Bounds on ground-state properties from bounds on energies

Example 1: dicarbon monoxide, in 6-31G

Dicarbon monoxide (C₂O, SMILES [C]=C=O, with its heavy atoms numbered from the left). Its nuclei are fixed at these points, in Å:
C1 0 0 1.389
C2 0 0 0.07
O 0 0 −1.094
We keep 14 electrons in 24 localized ROHF/6-31G orbitals of the triplet, and freeze 6 core electrons. Filled in Hartree–Fock: 1 = sp(C1), 2 = σ(C1–C2), 3 = σ(C2–O), 4 = πx(C2–O), 5 = πy(C2–O), 6 = sp(O). Half filled: 7 = px(C1) + px(C2) − px(O), 8 = py(C1) + py(C2) − py(O). Empty: 9 = σ*(C1–C2), 10 = πx*(C1–C2–O), 11 = πy*(C1–C2–O), 12 = σ*(C2–O). Outer (empty, and beyond the valence shells): 13–16 = s, px, py, pz on C1; 17–20 = s, px, py, pz on C2; 21–24 = s, px, py, pz on O.

H is the Hamiltonian in these orbitals, defined by its integrals rounded to doubles, and E₀ is its lowest triplet energy, in this finite basis and not the continuum. Energies are in millihartree, measured from the Hartree–Fock energy, rounded to −150.36590 hartree. Hartree–Fock means the solution that our iterations reach, which need not be the lowest. Bounds are proved, rounding errors included, and other numbers are only computed. The bounds are rounded outwards, and the windows between them come from the printed numbers. A solve can stop short of its optimum, usually by under 0.1 millihartree, so two solves of the same program can differ slightly.

A lower bound L comes from a semidefinite program that writes H − L as a sum of squares, plus terms that vanish at this electron number and spin. The P, Q and G conditions supply the squares O†O in which O is a sum of terms a_p a_q (P), of terms a†_p a†_q (Q), or of terms a†_p a_q and a constant (G). The T2′ condition supplies (C + u)†(C + u) + (C + v)(C + v)†, whose three-body parts cancel. Here C is a sum of cubic terms a†_p a_q a_r, and u and v are sums of single annihilators. We take the state with S_z = S, and use the terms of T2′ that change S_z by ½. The dual program minimizes the energy over one- and two-electron density matrices that give the vanishing terms a zero mean and no allowed square a negative one. No real state need have these relaxed density matrices.

An upper bound comes from a trial state, for which we try two or more choices of orbitals and starting point, suggested by a rough solve with T2′, and keep the most promising. Apart from the bound, we compute the state's second-order perturbation correction, from a random sample of its terms if there are too many to sum. After the rough solve, each solve starts near the trial state's density matrices or from an earlier solution, so a relaxed value that hardly affects the lower bound can stay too close to the trial state's.

A selected-CI trial state of about 1 million determinants in localized orbitals gives E₀ ≤ −289.75, and second-order perturbation theory would lower its energy by 1.8. P, Q and G give E₀ ≥ −377.93, so the window between the bounds is 88.18 wide. Adding T2′ gives E₀ ≥ −294.79, a window of 5.04.

To bound the mean of an observable A, let E(λ) be the lowest triplet energy of H + λ(A − m), where m is the trial state's mean, rounded. Every lowest triplet of H has E(λ) ≤ E₀ + λ(⟨A⟩ − m), and E₀ ≤ U = −289.75. So a lower bound L on E(λ) gives ⟨A⟩ ≥ m − (U − L)/λ if λ > 0, and ⟨A⟩ ≤ m + (U − L)/|λ| if λ < 0.

If the window is W at λ = 0 and L falls by χλ²/2, the best |λ| is √(2W/χ), which bounds ⟨A⟩ to within √(2Wχ). We estimate χ as 2σ²/Δ, where σ² is the squared norm of (A − m)ψ and Δ is its mean excitation energy, both within the determinants of the trial state ψ. Each solve also gives the relaxed mean of A, and so that of H itself, which is L − λ(relaxed mean of A − m). At the best λ this equals U. So we raise |λ| if it lies below U, and lower |λ| if it lies above. For each sign we stop when it is near U, when the relaxed mean of A is nearly at the end of its range, or after four tries.

Observable 1 is the product S·S′ of the spins in the orbitals (σ(C1–C2) ± σ*(C1–C2))/√2, which lie mostly at the bond's two ends. Its mean is −0.375 in Hartree–Fock and m = −0.398 in the trial state. The relaxed density matrices give −0.405 with P, Q and G, and −0.397 with T2′. Here σ² = 0.14 and Δ = 2700, so χ ≈ 1.0×10⁻⁴.

With P, Q and G, W ≈ 88, so we start at |λ| = 1300 and expect ±0.13.
λ | relaxed mean of A | E(λ) ≥ | ⟨A⟩ | relaxed mean of H − U
1300 | −0.543 | −494.06 | ≥ m − 204.31/1300 ≥ −0.556 | −16
−1300 | −0.094 | −570.27 | ≤ m + 280.52/1300 ≤ −0.182 | 115
−820 | −0.214 | −453.77 | ≤ m + 164.02/820 ≤ −0.197 | −13
So −0.556 ≤ ⟨A⟩ ≤ −0.197.

With T2′, W ≈ 5.0, so we start at |λ| = 320 and expect ±0.032.
λ | relaxed mean of A | E(λ) ≥ | ⟨A⟩ | relaxed mean of H − U
320 | −0.433 | −300.30 | ≥ m − 10.55/320 ≥ −0.431 | 0.6
−320 | −0.358 | −301.30 | ≤ m + 11.55/320 ≤ −0.361 | 1.2
−280 | −0.363 | −299.80 | ≤ m + 10.05/280 ≤ −0.362 | −0.2
So −0.431 ≤ ⟨A⟩ ≤ −0.362.

Observable 2 is the number of electrons in the outer orbitals. Its mean is 0.000 in Hartree–Fock and m = 0.069 in the trial state. The relaxed density matrices give 0.111 with P, Q and G, and 0.074 with T2′. Here σ² = 0.11 and Δ = 2800, so χ ≈ 7.9×10⁻⁵.

With P, Q and G, W ≈ 88, so we start at |λ| = 1500 and expect ±0.12.
λ | relaxed mean of A | E(λ) ≥ | ⟨A⟩ | relaxed mean of H − U
1500 | 0.027 | −401.49 | ≥ m − 111.74/1500 ≥ −0.006 | −49
2300 | 0.017 | −439.53 | ≥ m − 149.78/2300 ≥ 0.003 | −30
2900 | 0.013 | −471.89 | ≥ m − 182.14/2900 ≥ 0.006 | −20
3300 | 0.011 | −494.63 | ≥ m − 204.88/3300 ≥ 0.006 | −13
−1500 | 9.809 | −5643.32 | ≤ m + 5353.57/1500 ≤ 3.639 | 9256
−150 | 0.143 | −386.42 | ≤ m + 96.67/150 ≤ 0.714 | −86
−400 | 0.283 | −418.25 | ≤ m + 128.50/400 ≤ 0.391 | −43
−520 | 0.828 | −466.52 | ≤ m + 176.77/520 ≤ 0.409 | 218
So 0.006 ≤ ⟨A⟩ ≤ 0.391.

With T2′, W ≈ 5.0, so we start at |λ| = 360 and expect ±0.028.
λ | relaxed mean of A | E(λ) ≥ | ⟨A⟩ | relaxed mean of H − U
360 | 0.048 | −298.24 | ≥ m − 8.49/360 ≥ 0.045 | −0.9
−360 | 0.147 | −306.68 | ≤ m + 16.93/360 ≤ 0.117 | 11.2
−190 | 0.100 | −298.01 | ≤ m + 8.26/190 ≤ 0.113 | −2.4
−240 | 0.110 | −299.80 | ≤ m + 10.05/240 ≤ 0.111 | −0.2
So 0.045 ≤ ⟨A⟩ ≤ 0.111.

Observable 3 is the occupation of σ*(C2–O). Its mean is 0.000 in Hartree–Fock and m = 0.027 in the trial state. The relaxed density matrices give 0.040 with P, Q and G, and 0.029 with T2′. Here σ² = 0.033 and Δ = 2700, so χ ≈ 2.4×10⁻⁵.

With P, Q and G, W ≈ 88, so we start at |λ| = 2700 and expect ±0.065.
λ | relaxed mean of A | E(λ) ≥ | ⟨A⟩ | relaxed mean of H − U
2700 | 0.007 | −408.58 | ≥ m − 118.83/2700 ≥ −0.018 | −65
5700 | 0.003 | −475.73 | ≥ m − 185.98/5700 ≥ −0.006 | −49
8900 | 0.0015 | −555.42 | ≥ m − 265.67/8900 ≥ −0.003 | −39
−2700 | 1.939 | −4101.08 | ≤ m + 3811.33/2700 ≤ 1.439 | 1351
−580 | 0.601 | −441.34 | ≤ m + 151.59/580 ≤ 0.289 | 181
−310 | 0.080 | −386.61 | ≤ m + 96.86/310 ≤ 0.340 | −80
−480 | 0.231 | −404.12 | ≤ m + 114.37/480 ≤ 0.266 | −16
So −0.003 ≤ ⟨A⟩ ≤ 0.266. The lower end is no news, as A ≥ 0 in any state.

With T2′, W ≈ 5.0, so we start at |λ| = 650 and expect ±0.015.
λ | relaxed mean of A | E(λ) ≥ | ⟨A⟩ | relaxed mean of H − U
650 | 0.0156 | −298.65 | ≥ m − 8.90/650 ≥ 0.013 | −1.5
780 | 0.0142 | −300.22 | ≥ m − 10.47/780 ≥ 0.013 | −0.5
−650 | 0.8431 | −369.90 | ≤ m + 80.15/650 ≤ 0.151 | 450.3
−65 | 0.031 | −295.00 | ≤ m + 5.25/65 ≤ 0.108 | −5.0
−190 | 0.038 | −295.94 | ≤ m + 6.19/190 ≤ 0.060 | −4.1
−270 | 0.044 | −297.05 | ≤ m + 7.30/270 ≤ 0.055 | −2.7
So 0.013 ≤ ⟨A⟩ ≤ 0.055.

Observable 4 is the net charge of O, from intrinsic atomic orbitals (built on a minimal ANO-RCC basis), with any outer orbital counted on its own atom. Its mean is −0.271 in Hartree–Fock and m = −0.132 in the trial state. The relaxed density matrices give −0.123 with P, Q and G, and −0.128 with T2′. Here σ² = 0.77 and Δ = 1300, so χ ≈ 0.0012.

With P, Q and G, W ≈ 88, so we start at |λ| = 380 and expect ±0.46.
λ | relaxed mean of A | E(λ) ≥ | ⟨A⟩ | relaxed mean of H − U
380 | −0.782 | −503.82 | ≥ m − 214.07/380 ≥ −0.696 | 33
320 | −0.690 | −467.54 | ≥ m − 177.79/320 ≥ −0.688 | 1
−380 | 0.564 | −513.43 | ≤ m + 223.68/380 ≤ 0.457 | 41
−310 | 0.443 | −468.97 | ≤ m + 179.22/310 ≤ 0.447 | −1
So −0.688 ≤ ⟨A⟩ ≤ 0.447.

With T2′, W ≈ 5.0, so we start at |λ| = 91 and expect ±0.11.
λ | relaxed mean of A | E(λ) ≥ | ⟨A⟩ | relaxed mean of H − U
91 | −0.297 | −302.17 | ≥ m − 12.42/91 ≥ −0.269 | 2.6
72 | −0.262 | −299.35 | ≥ m − 9.60/72 ≥ −0.266 | −0.2
−91 | 0.042 | −302.89 | ≤ m + 13.14/91 ≤ 0.013 | 2.7
−72 | 0.006 | −299.91 | ≤ m + 10.16/72 ≤ 0.010 | −0.2
So −0.266 ≤ ⟨A⟩ ≤ 0.010.

Observable 5 is the probability n↑n↓ that πx(C2–O) holds two electrons. Its mean is 1.000 in Hartree–Fock and m = 0.945 in the trial state. The relaxed density matrices give 0.934 with P, Q and G, and 0.942 with T2′. Here σ² = 0.052 and Δ = 1600, so χ ≈ 6.5×10⁻⁵.

With P, Q and G, W ≈ 88, so we start at |λ| = 1600 and expect ±0.11.
λ | relaxed mean of A | E(λ) ≥ | ⟨A⟩ | relaxed mean of H − U
1600 | 0.000 | −1677.86 | ≥ m − 1388.11/1600 ≥ 0.077 | 124
990 | 0.001 | −1101.61 | ≥ m − 811.86/990 ≥ 0.124 | 123
610 | 0.003 | −743.02 | ≥ m − 453.27/610 ≥ 0.201 | 121
380 | 0.016 | −526.96 | ≥ m − 237.21/380 ≥ 0.320 | 116
−1600 | 0.988 | −429.66 | ≤ m + 139.91/1600 ≤ 1.033 | −71
−3900 | 0.994 | −537.34 | ≤ m + 247.59/3900 ≤ 1.009 | −56
−6800 | 0.997 | −684.23 | ≤ m + 394.48/6800 ≤ 1.004 | −41
−9800 | 0.9979 | −841.31 | ≤ m + 551.56/9800 ≤ 1.002 | −33
So 0.320 ≤ ⟨A⟩ ≤ 1.002. The upper end is no news, as A ≤ 1 in any state.

With T2′, W ≈ 5.0, so we start at |λ| = 390 and expect ±0.025.
λ | relaxed mean of A | E(λ) ≥ | ⟨A⟩ | relaxed mean of H − U
390 | 0.007 | −442.81 | ≥ m − 153.06/390 ≥ 0.552 | 212.8
49 | 0.931 | −295.20 | ≥ m − 5.45/49 ≥ 0.833 | −4.8
120 | 0.899 | −297.21 | ≥ m − 7.46/120 ≥ 0.882 | −1.9
150 | 0.869 | −299.02 | ≥ m − 9.27/150 ≥ 0.883 | 2.1
−390 | 0.970 | −300.49 | ≤ m + 10.74/390 ≤ 0.973 | −1.0
So 0.883 ≤ ⟨A⟩ ≤ 0.973.

Observable 6 is the dipole moment along z, in atomic units, with the nuclei and any core included. Its mean is −0.252 in Hartree–Fock and m = −0.536 in the trial state. The relaxed density matrices give −0.274 with P, Q and G, and −0.528 with T2′. Here σ² = 9.4 and Δ = 680, so χ ≈ 0.028.

With P, Q and G, W ≈ 88, so we start at |λ| = 79 and expect ±2.2.
λ | relaxed mean of A | E(λ) ≥ | ⟨A⟩ | relaxed mean of H − U
79 | −3.264 | −478.90 | ≥ m − 189.15/79 ≥ −2.931 | 26
68 | −2.880 | −451.04 | ≥ m − 161.29/68 ≥ −2.908 | −2
−79 | 2.812 | −528.03 | ≤ m + 238.28/79 ≤ 2.481 | 26
−68 | 2.466 | −493.09 | ≤ m + 203.34/68 ≤ 2.455 | 1
So −2.908 ≤ ⟨A⟩ ≤ 2.455.

With T2′, W ≈ 5.0, so we start at |λ| = 19 and expect ±0.53.
λ | relaxed mean of A | E(λ) ≥ | ⟨A⟩ | relaxed mean of H − U
19 | −1.211 | −301.14 | ≥ m − 11.39/19 ≥ −1.136 | 1.4
16 | −1.107 | −299.30 | ≥ m − 9.55/16 ≥ −1.133 | −0.4
−19 | 0.184 | −301.57 | ≤ m + 11.82/19 ≤ 0.087 | 1.9
−16 | 0.060 | −299.59 | ≤ m + 9.84/16 ≤ 0.079 | −0.3
So −1.133 ≤ ⟨A⟩ ≤ 0.079.

Example 2: the cyclopropyl radical with its C2–H7 bond stretched to 1.65 Å, in the valence orbitals of 6-31G

The definitions and methods carry over from above, with every symbol now referring to this example.

The cyclopropyl radical (C₃H₅, SMILES C1C[CH]1, with its heavy atoms numbered from the left), with its C2–H7 bond stretched from 1.08 to 1.65 Å. Its nuclei are fixed at these points, in Å:
C1 −0.04 0.404 −0.745
C2 −0.075 0.298 0.769
C3 0.168 −0.874 −0.068
H4 0.81 0.912 −1.181
H5 −0.957 0.574 −1.3
H6 −1.018 0.392 1.299
H7 1.186 0.968 1.595
H8 −0.34 −1.81 −0.146
We keep 17 electrons in 17 localized ROHF/6-31G valence orbitals of the doublet, freeze 6 core electrons and leave out everything beyond the span of the intrinsic atomic orbitals (built on a minimal ANO-RCC basis). Filled in Hartree–Fock: 1 = σ(C1–C2), 2 = σ(C1–C3), 3 = σ(C1–H4), 4 = σ(C1–H5), 5 = σ(C2–C3), 6 = σ(C2–H6), 7 = σ(C2–H7), 8 = σ(C3–H8). Half filled: 9 = sp(C3). Empty: 10 = σ*(C1–C2), 11 = σ*(C1–C3), 12 = σ*(C1–H4), 13 = σ*(C1–H5), 14 = σ*(C2–C3), 15 = σ*(C2–H6), 16 = σ*(C2–H7), 17 = σ*(C3–H8).

H is the Hamiltonian in these orbitals, defined by its integrals rounded to doubles, and E₀ is its lowest doublet energy, in this finite basis and not the continuum. Energies are in millihartree, measured from the Hartree–Fock energy, rounded to −116.26955 hartree.

A selected-CI trial state of about 500,000 determinants in localized orbitals gives E₀ ≤ −208.14, and second-order perturbation theory would lower its energy by 0.57. P, Q and G give E₀ ≥ −289.00, so the window between the bounds is 80.86 wide. Adding T2′ gives E₀ ≥ −210.79, a window of 2.65.

To bound the mean of an observable A, let E(λ) be the lowest doublet energy of H + λ(A − m), where m is the trial state's mean, rounded. Every lowest doublet of H has E(λ) ≤ E₀ + λ(⟨A⟩ − m), and E₀ ≤ U = −208.14.

Observable 1 is the probability n↑n↓ that σ*(C2–H7) holds two electrons. Its mean is 0.000 in Hartree–Fock and m = 0.035 in the trial state. The relaxed density matrices give 0.041 with P, Q and G, and 0.035 with T2′. Here σ² = 0.034 and Δ = 870, so χ ≈ 7.8×10⁻⁵.

With P, Q and G, W ≈ 81, so we start at |λ| = 1400 and expect ±0.11.
λ | relaxed mean of A | E(λ) ≥ | ⟨A⟩ | relaxed mean of H − U
1400 | 0.005 | −317.96 | ≥ m − 109.82/1400 ≥ −0.044 | −68
3700 | 0.001 | −393.60 | ≥ m − 185.46/3700 ≥ −0.016 | −60
−1400 | 0.962 | −971.57 | ≤ m + 763.43/1400 ≤ 0.581 | 534
−460 | 0.188 | −314.52 | ≤ m + 106.38/460 ≤ 0.267 | −36
−590 | 0.344 | −343.53 | ≤ m + 135.39/590 ≤ 0.265 | 47
−530 | 0.260 | −327.58 | ≤ m + 119.44/530 ≤ 0.261 | 0
So −0.016 ≤ ⟨A⟩ ≤ 0.261. The lower end is no news, as A ≥ 0 in any state.

With T2′, W ≈ 2.6, so we start at |λ| = 260 and expect ±0.020.
λ | relaxed mean of A | E(λ) ≥ | ⟨A⟩ | relaxed mean of H − U
260 | 0.020 | −212.98 | ≥ m − 4.84/260 ≥ 0.016 | −0.9
330 | 0.0179 | −214.10 | ≥ m − 5.96/330 ≥ 0.016 | −0.3
−260 | 0.074 | −215.05 | ≤ m + 6.91/260 ≤ 0.062 | 3.2
−160 | 0.054 | −212.18 | ≤ m + 4.04/160 ≤ 0.061 | −1.0
−190 | 0.059 | −212.83 | ≤ m + 4.69/190 ≤ 0.060 | −0.1
So 0.016 ≤ ⟨A⟩ ≤ 0.060.

Observable 2 is the ionic weight, the sum of n↑n↓ over the orbitals (σ(C1–C2) ± σ*(C1–C2))/√2, which lie mostly at the bond's two ends. Its mean is 0.500 in Hartree–Fock and m = 0.414 in the trial state. The relaxed density matrices give 0.397 with P, Q and G, and 0.413 with T2′. Here σ² = 0.24 and Δ = 1600, so χ ≈ 3.0×10⁻⁴.

With P, Q and G, W ≈ 81, so we start at |λ| = 730 and expect ±0.22.
λ | relaxed mean of A | E(λ) ≥ | ⟨A⟩ | relaxed mean of H − U
730 | 0.163 | −392.16 | ≥ m − 184.02/730 ≥ 0.161 | −1
−730 | 0.852 | −412.70 | ≤ m + 204.56/730 ≤ 0.695 | 115
−450 | 0.611 | −334.80 | ≤ m + 126.66/450 ≤ 0.696 | −38
−550 | 0.654 | −356.64 | ≤ m + 148.50/550 ≤ 0.684 | −16
−580 | 0.670 | −364.07 | ≤ m + 155.93/580 ≤ 0.683 | −7
So 0.161 ≤ ⟨A⟩ ≤ 0.683.

With T2′, W ≈ 2.6, so we start at |λ| = 130 and expect ±0.039.
λ | relaxed mean of A | E(λ) ≥ | ⟨A⟩ | relaxed mean of H − U
130 | 0.370 | −213.72 | ≥ m − 5.58/130 ≥ 0.371 | 0.1
−130 | 0.458 | −213.56 | ≤ m + 5.42/130 ≤ 0.456 | 0.3
So 0.371 ≤ ⟨A⟩ ≤ 0.456.

Observable 3 is the net charge of H8, from intrinsic atomic orbitals (built on a minimal ANO-RCC basis), with any outer orbital counted on its own atom. Its mean is 0.127 in Hartree–Fock and m = 0.120 in the trial state. The relaxed density matrices give 0.119 with P, Q and G, and 0.120 with T2′. Here σ² = 0.41 and Δ = 1100, so χ ≈ 7.5×10⁻⁴.

With P, Q and G, W ≈ 81, so we start at |λ| = 460 and expect ±0.35.
λ | relaxed mean of A | E(λ) ≥ | ⟨A⟩ | relaxed mean of H − U
460 | −0.256 | −375.98 | ≥ m − 167.84/460 ≥ −0.245 | 5
−460 | 0.460 | −369.46 | ≤ m + 161.32/460 ≤ 0.471 | −5
So −0.245 ≤ ⟨A⟩ ≤ 0.471.

With T2′, W ≈ 2.6, so we start at |λ| = 83 and expect ±0.062.
λ | relaxed mean of A | E(λ) ≥ | ⟨A⟩ | relaxed mean of H − U
83 | 0.052 | −213.62 | ≥ m − 5.48/83 ≥ 0.053 | 0.2
−83 | 0.187 | −213.60 | ≤ m + 5.46/83 ≤ 0.186 | 0.1
So 0.053 ≤ ⟨A⟩ ≤ 0.186.

Observable 4 is the occupation of σ(C2–H7). Its mean is 2.000 in Hartree–Fock and m = 1.908 in the trial state. The relaxed density matrices give 1.889 with P, Q and G, and 1.905 with T2′. Here σ² = 0.15 and Δ = 850, so χ ≈ 3.5×10⁻⁴.

With P, Q and G, W ≈ 81, so we start at |λ| = 680 and expect ±0.24.
λ | relaxed mean of A | E(λ) ≥ | ⟨A⟩ | relaxed mean of H − U
680 | 0.110 | −920.60 | ≥ m − 712.46/680 ≥ 0.860 | 510
230 | 1.316 | −332.57 | ≥ m − 124.43/230 ≥ 1.367 | 12
−680 | 1.977 | −320.03 | ≤ m + 111.89/680 ≤ 2.073 | −65
−1600 | 1.991 | −391.63 | ≤ m + 183.49/1600 ≤ 2.023 | −51
−2700 | 1.996 | −486.10 | ≤ m + 277.96/2700 ≤ 2.011 | −40
−4000 | 1.998 | −601.62 | ≤ m + 393.48/4000 ≤ 2.007 | −33
So 1.367 ≤ ⟨A⟩ ≤ 2.007. The upper end is no news, as A ≤ 2 in any state.

With T2′, W ≈ 2.6, so we start at |λ| = 120 and expect ±0.043.
λ | relaxed mean of A | E(λ) ≥ | ⟨A⟩ | relaxed mean of H − U
120 | 1.800 | −216.08 | ≥ m − 7.94/120 ≥ 1.841 | 5.0
66 | 1.864 | −212.20 | ≥ m − 4.06/66 ≥ 1.846 | −1.2
81 | 1.851 | −212.95 | ≥ m − 4.81/81 ≥ 1.848 | −0.2
−120 | 1.942 | −212.97 | ≤ m + 4.83/120 ≤ 1.949 | −0.8
−140 | 1.946 | −213.69 | ≤ m + 5.55/140 ≤ 1.948 | −0.2
So 1.848 ≤ ⟨A⟩ ≤ 1.948.

Observable 5 is the dipole moment along y, in atomic units, with the nuclei and any core included. Its mean is −0.069 in Hartree–Fock and m = −0.043 in the trial state. The relaxed density matrices give −0.043 with P, Q and G, and −0.043 with T2′. Here σ² = 6.2 and Δ = 770, so χ ≈ 0.016.

With P, Q and G, W ≈ 81, so we start at |λ| = 100 and expect ±1.6.
λ | relaxed mean of A | E(λ) ≥ | ⟨A⟩ | relaxed mean of H − U
100 | −1.883 | −379.55 | ≥ m − 171.41/100 ≥ −1.758 | 13
−100 | 1.944 | −384.78 | ≤ m + 176.64/100 ≤ 1.724 | 22
−88 | 1.682 | −362.50 | ≤ m + 154.36/88 ≤ 1.712 | −3
So −1.758 ≤ ⟨A⟩ ≤ 1.712.

With T2′, W ≈ 2.6, so we start at |λ| = 18 and expect ±0.29.
λ | relaxed mean of A | E(λ) ≥ | ⟨A⟩ | relaxed mean of H − U
18 | −0.362 | −213.66 | ≥ m − 5.52/18 ≥ −0.350 | 0.2
−18 | 0.283 | −213.71 | ≤ m + 5.57/18 ≤ 0.267 | 0.3
So −0.350 ≤ ⟨A⟩ ≤ 0.267.

Observable 6 is the bond order, half the occupation of σ(C1–C2) minus half that of σ*(C1–C2). Its mean is 1.000 in Hartree–Fock and m = 0.966 in the trial state. The relaxed density matrices give 0.949 with P, Q and G, and 0.964 with T2′. Here σ² = 0.049 and Δ = 1600, so χ ≈ 6.1×10⁻⁵.

With P, Q and G, W ≈ 81, so we start at |λ| = 1600 and expect ±0.099.
λ | relaxed mean of A | E(λ) ≥ | ⟨A⟩ | relaxed mean of H − U
1600 | −0.893 | −2009.70 | ≥ m − 1801.56/1600 ≥ −0.160 | 1173
350 | 0.857 | −306.07 | ≥ m − 97.93/350 ≥ 0.686 | −60
580 | 0.369 | −369.29 | ≥ m − 161.15/580 ≥ 0.688 | 185
460 | 0.738 | −323.65 | ≥ m − 115.51/460 ≥ 0.714 | −11
−1600 | 0.988 | −305.04 | ≤ m + 96.90/1600 ≤ 1.027 | −62
−3600 | 0.995 | −357.15 | ≤ m + 149.01/3600 ≤ 1.008 | −45
−5600 | 0.997 | −417.56 | ≤ m + 209.42/5600 ≤ 1.004 | −36
−7600 | 0.998 | −481.08 | ≤ m + 272.94/7600 ≤ 1.002 | −30
So 0.714 ≤ ⟨A⟩ ≤ 1.002. The upper end is no news, as A ≤ 1 in any state.

With T2′, W ≈ 2.6, so we start at |λ| = 290 and expect ±0.018.
λ | relaxed mean of A | E(λ) ≥ | ⟨A⟩ | relaxed mean of H − U
290 | 0.9209 | −216.17 | ≥ m − 8.03/290 ≥ 0.938 | 5.0
160 | 0.948 | −212.27 | ≥ m − 4.13/160 ≥ 0.940 | −1.2
200 | 0.942 | −213.12 | ≥ m − 4.98/200 ≥ 0.941 | −0.2
−290 | 0.9776 | −212.46 | ≤ m + 4.32/290 ≤ 0.981 | −1.0
−370 | 0.9799 | −213.48 | ≤ m + 5.34/370 ≤ 0.981 | −0.2
So 0.941 ≤ ⟨A⟩ ≤ 0.981.

Example 3: the germyl radical with the three bonds at Ge each 24° out of plane, in 6-31G

The definitions and methods carry over from above, with every symbol now referring to this example.

The germyl radical (GeH₃, SMILES [GeH3]), with the three bonds at Ge each 24° out of plane. Its nuclei are fixed at these points, in Å:
Ge 0 −0.054 0
H2 0.704 0.573 −1.219
H3 −1.408 0.573 0
H4 0.704 0.573 1.219
We keep 7 electrons in 19 localized ROHF/6-31G orbitals of the doublet, and freeze 28 core electrons. Filled in Hartree–Fock: 1 = σ(Ge–H2), 2 = σ(Ge–H3), 3 = σ(Ge–H4). Half filled: 4 = sp(Ge). Empty: 5 = σ*(Ge–H2), 6 = σ*(Ge–H3), 7 = σ*(Ge–H4). Outer (empty, and beyond the valence shells): 8–16 = s, px, py, pz, dxy, dyz, dz², dxz, dx²−y² on Ge; 17 = s on H2; 18 = s on H3; 19 = s on H4.

H is the Hamiltonian in these orbitals, defined by its integrals rounded to doubles, and E₀ is its lowest doublet energy, in this finite basis and not the continuum. Energies are in millihartree, measured from the Hartree–Fock energy, rounded to −2076.70482 hartree.

A selected-CI trial state of about 200,000 determinants in localized orbitals gives E₀ ≤ −70.06, and second-order perturbation theory would lower its energy by 0.02. P, Q and G give E₀ ≥ −84.15, so the window between the bounds is 14.09 wide. Adding T2′ gives E₀ ≥ −70.33, a window of 0.27.

To bound the mean of an observable A, let E(λ) be the lowest doublet energy of H + λ(A − m), where m is the trial state's mean, rounded. Every lowest doublet of H has E(λ) ≤ E₀ + λ(⟨A⟩ − m), and E₀ ≤ U = −70.06.

Observable 1 is the number of electrons in the outer orbitals. Its mean is 0.000 in Hartree–Fock and m = 0.021 in the trial state. The relaxed density matrices give 0.029 with P, Q and G, and 0.022 with T2′. Here σ² = 0.034 and Δ = 1600, so χ ≈ 4.3×10⁻⁵.

With P, Q and G, W ≈ 14, so we start at |λ| = 810 and expect ±0.035.
λ | relaxed mean of A | E(λ) ≥ | ⟨A⟩ | relaxed mean of H − U
810 | 0.008 | −89.39 | ≥ m − 19.33/810 ≥ −0.003 | −9
1300 | 0.005 | −96.81 | ≥ m − 26.75/1300 ≥ 0.000 | −6
1700 | 0.0034 | −103.62 | ≥ m − 33.56/1700 ≥ 0.001 | −4
2000 | 0.0028 | −108.98 | ≥ m − 38.92/2000 ≥ 0.001 | −3
−810 | 5.390 | −1651.99 | ≤ m + 1581.93/810 ≤ 1.974 | 2767
−81 | 0.038 | −85.14 | ≤ m + 15.08/81 ≤ 0.208 | −14
−210 | 0.069 | −88.92 | ≤ m + 18.86/210 ≤ 0.111 | −9
−280 | 0.129 | −93.83 | ≤ m + 23.77/280 ≤ 0.106 | 6
So 0.001 ≤ ⟨A⟩ ≤ 0.106.

With T2′, W ≈ 0.27, so we start at |λ| = 110 and expect ±0.0048.
λ | relaxed mean of A | E(λ) ≥ | ⟨A⟩ | relaxed mean of H − U
110 | 0.0167 | −70.56 | ≥ m − 0.50/110 ≥ 0.016 | −0.03
−110 | 0.0298 | −70.80 | ≤ m + 0.74/110 ≤ 0.028 | 0.23
−78 | 0.0269 | −70.57 | ≤ m + 0.51/78 ≤ 0.028 | −0.05
So 0.016 ≤ ⟨A⟩ ≤ 0.028.

Observable 2 is the product S·S′ of the spins in the orbitals (σ(Ge–H3) ± σ*(Ge–H3))/√2, which lie mostly at the bond's two ends. Its mean is −0.375 in Hartree–Fock and m = −0.439 in the trial state. The relaxed density matrices give −0.447 with P, Q and G, and −0.438 with T2′. Here σ² = 0.14 and Δ = 1200, so χ ≈ 2.3×10⁻⁴.

With P, Q and G, W ≈ 14, so we start at |λ| = 350 and expect ±0.080.
λ | relaxed mean of A | E(λ) ≥ | ⟨A⟩ | relaxed mean of H − U
350 | −0.524 | −101.23 | ≥ m − 31.17/350 ≥ −0.529 | −1
−350 | −0.321 | −102.74 | ≤ m + 32.68/350 ≤ −0.345 | 9
−270 | −0.350 | −94.51 | ≤ m + 24.45/270 ≤ −0.348 | 0
So −0.529 ≤ ⟨A⟩ ≤ −0.348.

With T2′, W ≈ 0.27, so we start at |λ| = 48 and expect ±0.011.
λ | relaxed mean of A | E(λ) ≥ | ⟨A⟩ | relaxed mean of H − U
48 | −0.4503 | −70.59 | ≥ m − 0.53/48 ≥ −0.451 | 0.01
−48 | −0.4263 | −70.65 | ≤ m + 0.59/48 ≤ −0.426 | 0.02
So −0.451 ≤ ⟨A⟩ ≤ −0.426.

Observable 3 is the number of electrons in the orbitals that Hartree–Fock leaves empty. Its mean is 0.000 in Hartree–Fock and m = 0.106 in the trial state. The relaxed density matrices give 0.136 with P, Q and G, and 0.107 with T2′. Here σ² = 0.20 and Δ = 1300, so χ ≈ 3.1×10⁻⁴.

With P, Q and G, W ≈ 14, so we start at |λ| = 300 and expect ±0.093.
λ | relaxed mean of A | E(λ) ≥ | ⟨A⟩ | relaxed mean of H − U
300 | 0.057 | −89.72 | ≥ m − 19.66/300 ≥ 0.040 | −5
380 | 0.049 | −93.94 | ≥ m − 23.88/380 ≥ 0.043 | −2
−300 | 1.686 | −207.75 | ≤ m + 137.69/300 ≤ 0.565 | 336
−51 | 0.168 | −86.46 | ≤ m + 16.40/51 ≤ 0.428 | −13
−120 | 0.239 | −92.92 | ≤ m + 22.86/120 ≤ 0.297 | −7
−140 | 0.268 | −95.86 | ≤ m + 25.80/140 ≤ 0.291 | −3
So 0.043 ≤ ⟨A⟩ ≤ 0.291.

With T2′, W ≈ 0.27, so we start at |λ| = 42 and expect ±0.013.
λ | relaxed mean of A | E(λ) ≥ | ⟨A⟩ | relaxed mean of H − U
42 | 0.0924 | −70.61 | ≥ m − 0.55/42 ≥ 0.092 | 0.02
−42 | 0.1265 | −70.77 | ≤ m + 0.71/42 ≤ 0.123 | 0.15
−33 | 0.1219 | −70.60 | ≤ m + 0.54/33 ≤ 0.123 | −0.02
So 0.092 ≤ ⟨A⟩ ≤ 0.123.

Observable 4 is the occupation of σ(Ge–H3). Its mean is 2.000 in Hartree–Fock and m = 1.965 in the trial state. The relaxed density matrices give 1.956 with P, Q and G, and 1.965 with T2′. Here σ² = 0.059 and Δ = 1300, so χ ≈ 9.1×10⁻⁵.

With P, Q and G, W ≈ 14, so we start at |λ| = 550 and expect ±0.050.
λ | relaxed mean of A | E(λ) ≥ | ⟨A⟩ | relaxed mean of H − U
550 | 0.616 | −453.41 | ≥ m − 383.35/550 ≥ 1.268 | 359
90 | 1.934 | −85.85 | ≥ m − 15.79/90 ≥ 1.789 | −13
200 | 1.738 | −94.13 | ≥ m − 24.07/200 ≥ 1.844 | 21
160 | 1.892 | −89.22 | ≥ m − 19.16/160 ≥ 1.845 | −7
−550 | 1.986 | −90.19 | ≤ m + 20.13/550 ≤ 2.002 | −9
−920 | 1.991 | −99.00 | ≤ m + 28.94/920 ≤ 1.997 | −5
−1200 | 1.993 | −106.60 | ≤ m + 36.54/1200 ≤ 1.996 | −3
So 1.845 ≤ ⟨A⟩ ≤ 1.996.

With T2′, W ≈ 0.27, so we start at |λ| = 77 and expect ±0.0070.
λ | relaxed mean of A | E(λ) ≥ | ⟨A⟩ | relaxed mean of H − U
77 | 1.9533 | −70.75 | ≥ m − 0.69/77 ≥ 1.956 | 0.21
56 | 1.9571 | −70.54 | ≥ m − 0.48/56 ≥ 1.956 | −0.04
−77 | 1.9723 | −70.63 | ≤ m + 0.57/77 ≤ 1.973 | −0.01
So 1.956 ≤ ⟨A⟩ ≤ 1.973.

Observable 5 is the bond order, half the occupation of σ(Ge–H3) minus half that of σ*(Ge–H3). Its mean is 1.000 in Hartree–Fock and m = 0.969 in the trial state. The relaxed density matrices give 0.960 with P, Q and G, and 0.968 with T2′. Here σ² = 0.049 and Δ = 1200, so χ ≈ 8.2×10⁻⁵.

With P, Q and G, W ≈ 14, so we start at |λ| = 580 and expect ±0.048.
λ | relaxed mean of A | E(λ) ≥ | ⟨A⟩ | relaxed mean of H − U
580 | −0.422 | −300.64 | ≥ m − 230.58/580 ≥ 0.571 | 576
74 | 0.949 | −85.19 | ≥ m − 15.13/74 ≥ 0.764 | −14
200 | 0.910 | −89.73 | ≥ m − 19.67/200 ≥ 0.870 | −8
250 | 0.878 | −93.36 | ≥ m − 23.30/250 ≥ 0.875 | −1
−580 | 0.986 | −88.90 | ≤ m + 18.84/580 ≤ 1.002 | −9
−990 | 0.991 | −97.14 | ≤ m + 27.08/990 ≤ 0.997 | −5
−1300 | 0.993 | −104.37 | ≤ m + 34.31/1300 ≤ 0.996 | −3
So 0.875 ≤ ⟨A⟩ ≤ 0.996.

With T2′, W ≈ 0.27, so we start at |λ| = 81 and expect ±0.0067.
λ | relaxed mean of A | E(λ) ≥ | ⟨A⟩ | relaxed mean of H − U
81 | 0.9578 | −70.78 | ≥ m − 0.72/81 ≥ 0.960 | 0.19
61 | 0.9608 | −70.59 | ≥ m − 0.53/61 ≥ 0.960 | −0.03
−81 | 0.9748 | −70.55 | ≤ m + 0.49/81 ≤ 0.976 | −0.02
So 0.960 ≤ ⟨A⟩ ≤ 0.976.